Casimir inequalities for a spin-(1, ½, ½, 1) Heisenberg strip with four sites, five hexagons and four octagons per cell

Each cell n ∈ ℤ has spins aₙ, bₙ, cₙ and dₙ of lengths 1, ½, ½ and 1 (ħ = 1), and

H = Σₙ [aₙ·bₙ + bₙ·dₙ + cₙ·aₙ₊₁ + dₙ·cₙ₊₁ + aₙ·aₙ₊₁ + dₙ·dₙ₊₁].

Bound the ground-state energy per cell, e, in exact rationals by adding angular momenta.

Bounds are rounded outwards (lower ones down, upper ones up). The gap and percentages come from the printed bounds, and the one after “at most” is rounded up.

Averaged over n, let x = ⟨aₙ·bₙ + bₙ·dₙ + cₙ·aₙ₊₁ + dₙ·cₙ₊₁⟩/4 and y = ⟨aₙ·aₙ₊₁ + dₙ·dₙ₊₁⟩/2, so that e = 4x + 2y. A block here is two groups of spins, with one coupling inside each and one between them. The pairs in a group of total length A add up to [A(A + 1) − Σs(s + 1)]/2, and groups of lengths A ≥ B have a scalar product in [−B(A + 1), AB]. A block's lowest level, averaged over its images under the lattice's symmetries, is a linear inequality on the means, and a linear program combines these.

Single bonds give x ≥ −1 and y ≥ −2, so e ≥ −4 − 4 = −8.

Blocks of three spins:
- b₁·(a₁ + d₁) ≥ −½×(2 + 1), so x ≥ −3/4 (the last optimum had −1).
- a₂·(a₁ + a₃) ≥ −1×(2 + 1), so y ≥ −3/2 (was −2).
Then e = 4x + 2y ≥ −3 − 3 = −6. An optimal point is x = −3/4, y = −3/2.

Blocks of four spins:
- a₂·(a₁ + c₁ + a₃) ≥ −1×(5/2 + 1), so x + 2y ≥ −7/2 (was −15/4).
Then e = 3x + (x + 2y) ≥ −9/4 − 7/2 = −23/4 = −5.75. An optimal point is x = −3/4, y = −11/8.

Blocks of five spins:
- a₂·(a₁ + c₁ + b₂ + a₃) ≥ −1×(3 + 1), so x + y ≥ −2 (was −17/8).
Then e = 2x + 2(x + y) ≥ −3/2 − 4 = −11/2 = −5.5. An optimal point is x = −3/4, y = −5/4. Such blocks of six gain nothing in x and y alone.

All two-group blocks of up to six among nine consecutive spins (ordered a₁, b₁, c₁, d₁, a₂, …), with 14 unknowns, stay at −11/2.

From above, take products of blocks in which two groups at full length are coupled to their least total spin. The projection theorem gives the moments, and a bond between blocks has their product. Periods of 1 and 2 cells were searched.
- Single spins, repeated every two cells: point a₁, c₁, d₁, b₂ up and b₁, a₂, c₂, d₂ down. Then x = −1/2 and y = −1, so e ≤ −4.
- Pairs: nothing lower was found.
- Up to five spins, repeated every two cells: couple a₁ + d₁ (spin 2) with b₁ to total spin 3/2, pointing up, so that, for example, ⟨a₁·b₁⟩ = −3/4, ⟨aᶻ₁⟩ = 9/10 and ⟨bᶻ₁⟩ = −3/10; likewise a₂ + d₂ with b₂, pointing down; point c₁ up and c₂ down. Then x = (−4×3/4 − 4×9/20)/8 = −3/5 and y = −81/100, so e ≤ −201/50 = −4.02.

Numerically, locally translation-invariant density matrices on 9 spins certify e ≥ −5.490 (2 s for the best cluster tried), and a matrix-product state of bond dimension 32 certifies e ≤ −4.998 (2 s). The gap between the rational bounds −11/2 and −201/50 is 1.48, about 30% of |e| ≈ 4.998. By the numerical bounds, the rational lower bound's own error is at most 34% of that gap.

The matrix-product state has x = −0.660 and y = −1.179 (uncertified). Its excess over −11/2, which includes its own error, is the sum of each inequality's slack times its multiplier:

inequality | slack | multiplier | product
x ≥ −3/4 | 0.090 | 2 | 0.180
x + y ≥ −2 | 0.161 | 2 | 0.322

These products, from the rounded means, add up to 0.502.

With coupling J on the y bonds, e = 4x + 2Jy. The inequalities above give:

J | optimal x, y | e ≥
0 to 2 | −3/4, −5/4 | −3 − (5/2)J
2 to 4 | −1/2, −3/2 | −2 − 3J